Lehmann's bounds on two ¹A₁ levels of LiH₃⁴⁺ (triangle with a tail, R = 1.5 bohr)

Two electrons move in the continuum around fixed nuclei: H(1), H(2) and H(3) form an equilateral triangle of side R, and Li is a distance R beyond H(3), on the line from the triangle's centre, where R = 1.5. In atomic units Ĥ = h₁ + h₂ + 1/r₁₂, with h = −∇²/2 − 1/r_H(1) − 1/r_H(2) − 1/r_H(3) − 3/r_Li. Energies omit the nuclear repulsion, 3·1/1.5 + 3/1.5 + 2·3/2.8978 ≈ 6.071. The point group is C2v, with H(1) at (0, 0.75, −1.62), H(2) at (0, −0.75, −1.62), H(3) at (0, 0, −0.32) and Li at (0, 0, 1.18). In the sector ¹A₁ (totally symmetric), the levels are E₀ ≤ E₁ ≤ …, with each multiplet counted once. Enclose the lowest few together.

Energy bounds are rounded outwards (lower ones and ρ down, upper ones up), and certified gaps are rounded up. The height above E₀ and its percentage come from the printed bounds.

The states of h below −0.88 are counted by the eigenvalues above 1 of its Birman–Schwinger kernel. Expanding that in 2024 Sturmians, with a bound on the rest, shows that eigenvalue number 28 is at most 0.992, so there are only 27: 12×a₁ + 6×b₂ + 6×b₁ + 3×a₂. Gaussian orbitals |i⟩ approximate those, and 3×a₁ + 2×b₂ + b₁ more allow for correlation. Bounds on their residuals prove h ≥ Σ eᵢ|i⟩⟨i| − 0.88(1 − P), where P projects on all 33. These are the main ones used below, with their radius about the centre of charge, their mean inverse distance from each kind of centre (which shows where they sit) and their e:

orbital | √⟨r²⟩ | ⟨1/r_H(1)⟩ | ⟨1/r_H(3)⟩ | ⟨1/r_Li⟩ | e
1a₁ | 1.28 | 0.35 | 0.69 | 2.98 | −5.878
2a₁ | 1.27 | 0.76 | 1.34 | 0.66 | −3.473
3a₁ | 1.84 | 0.87 | 0.82 | 0.62 | −2.535
4a₁ | 2.4 | 0.30 | 0.45 | 0.80 | −2.071
5a₁ | 2.6 | 0.43 | 0.64 | 0.50 | −1.690
6a₁ | 2.6 | 0.38 | 0.45 | 0.42 | −1.491
7a₁ | 2.8 | 0.50 | 0.49 | 0.48 | −1.376

Without repulsion a configuration has its bare energy, the sum of its e. A state with an electron outside P is only known to lie above −5.878 − 0.88 = −6.758, a ceiling on every bound from these orbitals. Bazley's projection restores part of the repulsion: by Cauchy–Schwarz, 1/r₁₂ is at least the operator that is (Q r₁₂ Q)⁻¹ on a set Q of configurations and 0 elsewhere, so that replacement lowers every level.

Alone in Q, a configuration is lifted by 1/⟨r₁₂⟩, which is less than its true ⟨1/r₁₂⟩, while the others stay at their bare energies. The lowest few are:

sector | configuration | bare | ⟨r₁₂⟩ | bare + 1/⟨r₁₂⟩ | ⟨1/r₁₂⟩
¹A₁ | (1a₁)² | −5.878 − 5.878 = −11.756 | 0.7378 | −10.40 | 1.86
¹A₁ | 1a₁ 2a₁ | −5.878 − 3.473 = −9.351 | 1.938 | −8.84 | 0.674
¹A₁ | 1a₁ 3a₁ | −5.878 − 2.535 = −8.413 | 2.413 | −8.00 | 0.624
¹A₁ | 1a₁ 4a₁ | −5.878 − 2.071 = −7.949 | 1.835 | −7.40 | 0.762
¹A₁ | 1a₁ 5a₁ | −5.878 − 1.690 = −7.568 | 2.613 | −7.19 | 0.507
¹A₁ | 1a₁ 6a₁ | −5.878 − 1.491 = −7.369 | 2.727 | −7.00 | 0.426
¹A₁ | 1a₁ 7a₁ | −5.878 − 1.376 = −7.254 | 3.235 | −6.94 | 0.473

That projection supplies a ρ ≤ Eₙ. Take the lowest n Ritz functions ψ of K correlated Gaussians, with upper bounds λ and residuals r = (Ĥ − λ)ψ. If their matrix of (Ĥ − x)(Ĥ − ρ) has k negative eigenvalues, then at least k levels lie between x and ρ, so Eₙ₋ₖ > x. That is Lehmann's bound. Even with half its kinetic energy, h is certified to stay above −11.9. So with T the electrons' kinetic energy and any s > 0, Ĥ + c ≥ (T + s)/2 for c = 23.8 + s/2. Dividing the product by Ĥ + c gives a weighted bound, in which (ρ + c)μ takes the place of ‖r‖² when x is near λ, for a certified μ ≥ 2⟨r|(T + s)⁻¹|r⟩. For comparison, "one by one" estimates the gap from applying that to single functions from the top down, each taking as its ρ the better of the result for the level above and Bazley's bound on it.

¹A₁ has 15·16/2 (a₁⊗a₁) + 8·9/2 (b₂⊗b₂) + 7·8/2 (b₁⊗b₁) + 3·4/2 (a₂⊗a₂) = 190 configurations. With Q made from the lowest orbitals:

orbitals | size of Q | E₀ ≥ | E₁ ≥ | E₂ ≥
1 | 1 | −10.401 | −9.351 | −8.413
2 | 3 | −10.387 | −8.818 | −8.413
3 | 6 | −10.376 | −8.790 | −7.949
4 | 7 | −10.376 | −8.790 | −7.949
6 | 12 | −10.348 | −8.788 | −7.915
9 | 21 | −10.344 | −8.787 | −7.909
13 | 38 | −10.337 | −8.782 | −7.884
27 | 126 | −10.327 | −8.781 | −7.880
30 | 160 | −10.291 | −8.771 | −7.850
33 | 190 | −10.208 | −8.767 | −7.847

Take n = 2, ρ = −7.847, s = 5 and c = 26.3. In brackets is each Ritz value's gap to its weighted lower bound, with both rounded outwards:

K | λ₀ | λ₁ | seconds
8 | −9.976 (1.325) | −8.666 (2.180) | 0.7
16 | −10.042 (0.207) | −8.709 (0.946) | 1.6
32 | −10.051 (0.056) | −8.731 (0.167) | 3.2
64 | −10.0536 (0.0047) | −8.734 (0.024) | 9.1
128 | −10.05384 (0.00045) | −8.7349 (0.0024) | 30
256 | −10.053863 (0.000044) | −8.73499 (0.00023) | 100

At K = 256, the certified gaps compare with the estimates from the matrix's diagonal alone:

level | ‖r‖²/(ρ − λ) | unweighted gap | μ(ρ + c)/(ρ − λ) | weighted gap | one by one
E₀ | 0.440/2.206863 ≈ 0.20 | 0.21 | 5.07×10⁻⁶·18.453/2.206863 ≈ 4.2×10⁻⁵ | 0.000044 | 6.8×10⁻⁵
E₁ | 0.351/0.88799 ≈ 0.40 | 0.40 | 1.04×10⁻⁵·18.453/0.88799 ≈ 0.00022 | 0.00023 | 0.00022

level | leading configurations (uncertified) | best enclosure | height above E₀
E₀ | (1a₁)² 95% | [−10.053907, −10.053863] | —
E₁ | 1a₁ 2a₁ 90%, 1a₁ 3a₁ 7% | [−8.73522, −8.73499] | [1.318643, 1.318917] (±0.010%)